Can H₅⁴⁺ as a piece of the triangular lattice hold together at any size?

Nuclei 1–5, each of charge 1, are fixed in the xy plane at (0,1), (2,1), (3,0), (4,1) and (6,1), with x in units of 0.5a and y in units of 0.5a√3. An electron in ℝ³, at distances r₁, …, r₅ from them, has H = −½Δ − 1/r₁ − … − 1/r₅ in atomic units. Does its ground energy E(a), plus the nuclear repulsion, ever fall below hydrogen's −0.5? If the charges are multiplied by t, below which t* does some size fall under the scaled atom's −0.5t²?

Bounds are rounded outwards (lower ones down, upper ones up), with coefficients of −1/a² rounded up and sizes after "up to" rounded down. The gap comes from the printed bounds.

The point group C₂v makes the sites within {1,5} and {2,4} equivalent. The repulsion is u/a with u = 5/1 + 2/1.73 + 2/2 + 1/3, which with exact distances is between 7.48 and 7.49. So H₅⁴⁺ can be bound only where B = a(−0.5 − E) exceeds u.

Large a. For any vector field F, ‖∇ψ + Fψ‖² ≥ 0 shows that E is above the least value of W = potential + ½div F − ½F². Take F radial, of size Z(1 − r²/(0.5a)²), within 0.5a of each nucleus Z, and zero elsewhere. There the other charges Z′, at distances xa, attract by at most Φ/a + Gr/a², with Φ = Σ Z′/x and G = Σ Z′/(x(x − 0.5)). So W ≥ −Z²/2 − Φ/a − Gr/a² + (Z²r²/2 − 2Zr)/(0.5a)². Minimizing over r leaves −Z²/2 − Φ/a − (2 + 0.25G/Z)²/(0.5a²). Outside, W is harmonic, and it jumps up on leaving a sphere, so it is no lower. With exact distances and Φ and G rounded up, E is above the least of these:
site 1: Φ = 1/1 + 1/1.73 + 1/2 + 1/3 ≈ 2.42 and G = 1/(1×0.5) + 1/(1.73×1.23) + 1/(2×1.5) + 1/(3×2.5) ≈ 2.94, giving −0.5 − 2.42/a − 15/a²;
site 2: Φ = 3/1 + 1/2 ≈ 3.5 and G = 3/(1×0.5) + 1/(2×1.5) ≈ 6.34, giving −0.5 − 3.5/a − 25.8/a²;
site 3: Φ = 2/1 + 2/1.73 ≈ 3.16 and G = 2/(1×0.5) + 2/(1.73×1.23) ≈ 4.94, giving −0.5 − 3.16/a − 21/a².

Small a. E rises with a (Lieb–Simon) from the united atom's −12.5, so B ≤ u up to a = 7.48/12 ≥ 0.62. Birman–Schwinger floors carry that on. They keep 4 shells of Sturmians a site, and overstate the attraction by giving all later shells the next one's strength, 1/5:
E(0.62) ≥ −5.25 covers a ≤ 7.48/4.75, so up to 1.5.
E(1.5) ≥ −2.99 covers a ≤ 7.48/2.49, so up to 3.
E(3) ≥ −1.92 covers a ≤ 7.48/1.42, so up to 5.2.
E(5.2) ≥ −1.63 covers a ≤ 7.48/1.13, so up to 6.6.
From 6.6 on, the large-a formula gives B ≤ 7.41 ≤ 7.48. So no size of this H₅⁴⁺ is bound. With 1, 2 and 3 shells the steps only get to 1.8, 3.3 and 4.9. It takes 4 steps with 4 shells (0.1 s) and 4 steps with 6 shells (0.2 s).

Charges times t, at size a/t, have t² times the energy and t³ times the repulsion, so t* = sup B/u. (Below it the cluster beats one atom and bare nuclei, though it may still break up in other ways.) The floors below use 12 shells, or where starred Neumann bracketing with a sphere around each nucleus. Between rows E rises, and a²E lies above its chord, being a minimum of functions linear in a. That gives a ceiling on B throughout the stretch from the row before. The last column, from Gaussians, is uncertified.
a | E ≥ | B ≤ | B ≤, throughout | B ≈
0.5 | −5.898 | 2.70 | 2.95 | 2.70
1 | −3.888 | 3.39 | 3.39 | 3.39
1.5 | −2.952 | 3.68 | 3.68 | 3.67
2 | −2.404 | 3.81 | 3.81 | 3.80
2.5 | −2.042 | 3.86 | 3.86 | 3.85
3 | −1.786 | 3.86 | 3.87 | 3.84
4 | −1.450 | 3.80 | 3.87 | 3.77
5 | −1.248 | 3.74 | 3.81 | 3.67
6 | −1.121 | 3.73 | 3.76 | 3.60
8 | −0.9854 | 3.89 | 3.91 | 3.52
10 | −0.9213 | 4.22 | 4.22 | 3.51
12 | −0.8870 | 4.65 | 4.65 | 3.50
15 | −0.8412* | 5.12 | 5.12 | 3.50
20 | −0.7356* | 4.72 | 5.15 | 3.50
Beyond 20, the large-a formula gives B ≤ 4.79. At a = 2.5 a Sturmian trial function has E ≤ −2.033, so B reaches 3.83. The ceiling 5.15 comes from 15 ≤ a ≤ 20, where B is really about 3.50, so most of the slack there is in the floors. So 3.83/7.49 ≤ t* ≤ 5.15/7.48, or t* is in [0.511, 0.689], a gap of 35% of the lower end.